The order of the levels of a Gaussian shell

In the continuum in three dimensions, H = −∇² + V(r) (ħ = 1, mass ½), with V(r) = −10e^(−(r − 5)²). A level's label starts with its number of radial nodes plus one. In what order do the lowest levels come, and how short a proof does each step have?

Bounds are rounded outwards (lower ones down, upper ones up), and each staircase's heights away from the curve that it bounds, sometimes with an extra margin. Gaps between levels come from the printed numbers.

At a fixed energy ε, the reduced radial function obeys w″ = Qw, with Q = ℓ(ℓ + 1)/r² + (V − ε). By Sturm's theorem its zeros count the sector's levels below ε, and raising Q can only remove zeros. So a staircase above Q can prove that one level is below ε, and a staircase below Q that the next is above. The table lists consecutive levels from a validated integration, with the running number of states, not counting spin. It then gives the gap to the next level, between the middles of their intervals and relative to the lower one's binding energy, a separating ε, and the fewest steps found for the two staircases, with at most 60 each and round radii.

level | E between | states | gap | ε | steps
1s | −7.2154 and −7.2153 | 1 | 1.1% | – | none found
1p | −7.1333 and −7.1332 | 4 | 2.3% | – | none found
1d | −6.970 and −6.969 | 9 | 3.5% | – | none found
1f | −6.725 and −6.724 | 16 | 4.8% | – | none found
1g | −6.400 and −6.399 | 25 | 6.3% | – | none found
1h | −5.995 and −5.994 | 36 | 8.0% | −5.7 | 27 + 32
1i | −5.513 and −5.512 | 49 | 10% | −5.2 | 23 + 24
1j | −4.955 and −4.954 | 64 | 13% | −4.6 | 20 + 21
1k | −4.323 and −4.322 | 81 | – | – | –

One of these pairs of staircases is written out below. On a step of height ±k², let a be k times its length. Then y = w′/w becomes k(y + k tanh a)/(k + y tanh a) for +k², and k(y − k tan a)/(k + y tan a) for −k². w starts at zero, and the last step adds a zero if it's entered with y < −k. A wall is an infinitely high step, which starts w at zero or ends the count. Each row gives the radius where a step ends, its height (proved in interval arithmetic), a, the new y and the zeros so far. The proof itself uses unrounded a and y.

For 1j < −4.6, Q = 56/r² + 4.6 − 10e^(−(r − 5)²), and a staircase above Q must give at least one zero:
r | height | a | y | zeros
3.28 | wall | – | ∞ | 0
3.92 | 9.29 | 1.951 | 3.174 | 0
4.165 | 5.13 | 0.5549 | 2.529 | 0
4.325 | 2.85 | 0.2701 | 2.132 | 0
4.45 | 1.26 | 0.1403 | 1.809 | 0
4.555 | 0.04 | 0.02100 | 1.524 | 0
4.64 | −0.9 | 0.08064 | 1.281 | 0
4.73 | −1.58 | 0.1131 | 1.020 | 0
4.82 | −2.19 | 0.1332 | 0.7524 | 0
4.935 | −2.67 | 0.1879 | 0.4061 | 0
5.15 | −3.05 | 0.3755 | −0.2586 | 0
5.25 | −2.76 | 0.1661 | −0.5516 | 0
5.35 | −2.29 | 0.1513 | −0.8284 | 0
5.45 | −1.68 | 0.1296 | −1.088 | 0
5.55 | −0.97 | 0.09849 | −1.330 | 0
5.65 | −0.19 | 0.04359 | −1.557 | 0
5.75 | 0.6 | 0.07746 | −1.772 | 0
5.9 | 1.77 | 0.1996 | −2.047 | 0
6.15 | 3.42 | 0.4623 | −2.393 | 0
∞ | 5.61 | – | k ≈ 2.369 | 1

For 1k > −4.6, Q = 72/r² + 4.6 − 10e^(−(r − 5)²), and a staircase below Q must give no zeros:
r | height | a | y | zeros
3.95 | 5.89 | 9.586 | 2.427 | 0
4.16 | 3.82 | 0.4104 | 2.149 | 0
4.295 | 2.41 | 0.2096 | 1.921 | 0
4.395 | 1.39 | 0.1179 | 1.729 | 0
4.48 | 0.55 | 0.06304 | 1.548 | 0
4.565 | −0.23 | 0.04076 | 1.351 | 0
4.65 | −0.92 | 0.08153 | 1.141 | 0
4.715 | −1.39 | 0.07663 | 0.9778 | 0
4.8 | −1.89 | 0.1169 | 0.7535 | 0
4.89 | −2.27 | 0.1356 | 0.5130 | 0
5.2 | −2.56 | 0.4960 | −0.3007 | 0
5.3 | −2.35 | 0.1533 | −0.5543 | 0
5.4 | −1.98 | 0.1407 | −0.7982 | 0
5.5 | −1.46 | 0.1208 | −1.027 | 0
5.6 | −0.81 | 0.09000 | −1.236 | 0
5.7 | −0.09 | 0.03000 | −1.420 | 0
5.8 | 0.68 | 0.08246 | −1.576 | 0
5.95 | 1.46 | 0.1812 | −1.774 | 0
6.2 | 2.57 | 0.4008 | −2.011 | 0
8.65 | 4.1 | 4.961 | 1.968 | 0
∞ | 4.59 | – | k ≈ 2.142 | 0